The best order of 5 unequal ions in a quartic well

5 classical particles move on the x axis: 3 of kind A (charge q = 1, trap energy 0.25x⁴), 1 of kind B (charge q = 3, trap energy 0.75x⁴) and 1 of kind C (charge q = 4, trap energy x⁴). A pair at distance r adds qq′/r. Find the order in the ground state, and enclose its energy E₀.

Bounds, including the cost of other orders, are rounded outwards (lower ones down, upper ones up), and the closest rival's energy down and its slack up. Percentages come from the printed bounds.

In a fixed order each pair energy is convex in x′ − x, so it lies above its tangent at trial positions, a constant force qq′/r². The particles then decouple. With G the net force on one from the others, minimizing qx⁴/4 − Gx gives E ≥ E_trial − Σ [qx⁴/4 − Gx + ¾(G⁴/q)^(1/3)] for that whole order. Take ABAAC at −1.806, −1.022, −0.193, 0.385, 1.312. For each later particle, a row gives the distance, the pair energy and the force on that particle.
A₁ | 0.784, 3.8265306, 4.8808 | 1.613, 0.6199628, 0.3844 | 2.191, 0.4564126, 0.2083 | 3.118, 1.2828736, 0.4114
B₂ | 0.829, 3.6188179, 4.3653 | 1.407, 2.1321962, 1.5154 | 2.334, 5.1413882, 2.2028
A₃ | 0.578, 1.7301038, 2.9933 | 1.505, 2.6578073, 1.766
A₄ | 0.927, 4.3149946, 4.6548
particle | G | qx³ | slack
A₁ | −5.8849 | −5.8905 | 1.6×10⁻⁶
B₂ | −3.2027 | −3.2024 | 5.2×10⁻⁹
A₃ | −0.0096 | −0.0072 | 2.4×10⁻⁵
A₄ | 0.0622 | 0.0571 | 2.9×10⁻⁵
C₅ | 9.035 | 9.0336 | 4.7×10⁻⁸
The rows' pair energies sum to 6.1857796 + 10.8924023 + 4.3879111 + 4.3149946, and the trap adds 6.4466422. The minimum for ABAAC is therefore in [32.22767, 32.22773].

trial for ABAAC | lower | upper | gap/E₀
equal spacing 0.8 from −1.9, matched to the equilibrium | 24.6 | 32.7 | 25%
equilibrium rounded to 0.1 | 31.36 | 32.25 | 2.8%
equilibrium rounded to 0.01 | 32.196 | 32.229 | 0.10%
equilibrium rounded to 0.001 | 32.227674 | 32.227730 | 0.00017%

The closest rival, BAAAC, taken at −1.448, −0.671, −0.13, 0.422, 1.327, has the unbalanced forces −0.0042, 0.0155, −0.0203, 0.0178, −0.0186, so it can't go below its energy less its slack, 32.2646 − 0.0023 = 32.2623. Certifying all 10 orders (up to reflection) at their equilibria, in interval arithmetic, took 0.01 s.
rank | order | spacings | E, at least
1 | ABAAC | 0.78, 0.83, 0.58, 0.93 | 32.227727
2 | BAAAC | 0.78, 0.54, 0.55, 0.90 | 32.2646
3 | ACAAB | 0.89, 0.96, 0.58, 0.80 | 32.400
4 | ABACA | 0.80, 0.88, 1.01, 0.89 | 32.439
5 | AABAC | 0.52, 0.77, 0.89, 0.96 | 32.582
6 | AABCA | 0.53, 0.79, 1.38, 0.90 | 32.932
7 | AACAB | 0.52, 0.88, 1.00, 0.84 | 32.960
8 | AAABC | 0.51, 0.51, 0.82, 1.30 | 32.974
9 | AACBA | 0.53, 0.89, 1.37, 0.81 | 33.136
10 | AAACB | 0.51, 0.52, 0.94, 1.27 | 33.33
The first equilibrium's energy is at most 32.227728. So 32.227727 ≤ E₀ ≤ 32.227728, and the ground state is ABAAC. Any inequivalent order costs at least 0.036 more, about 0.11% of E₀.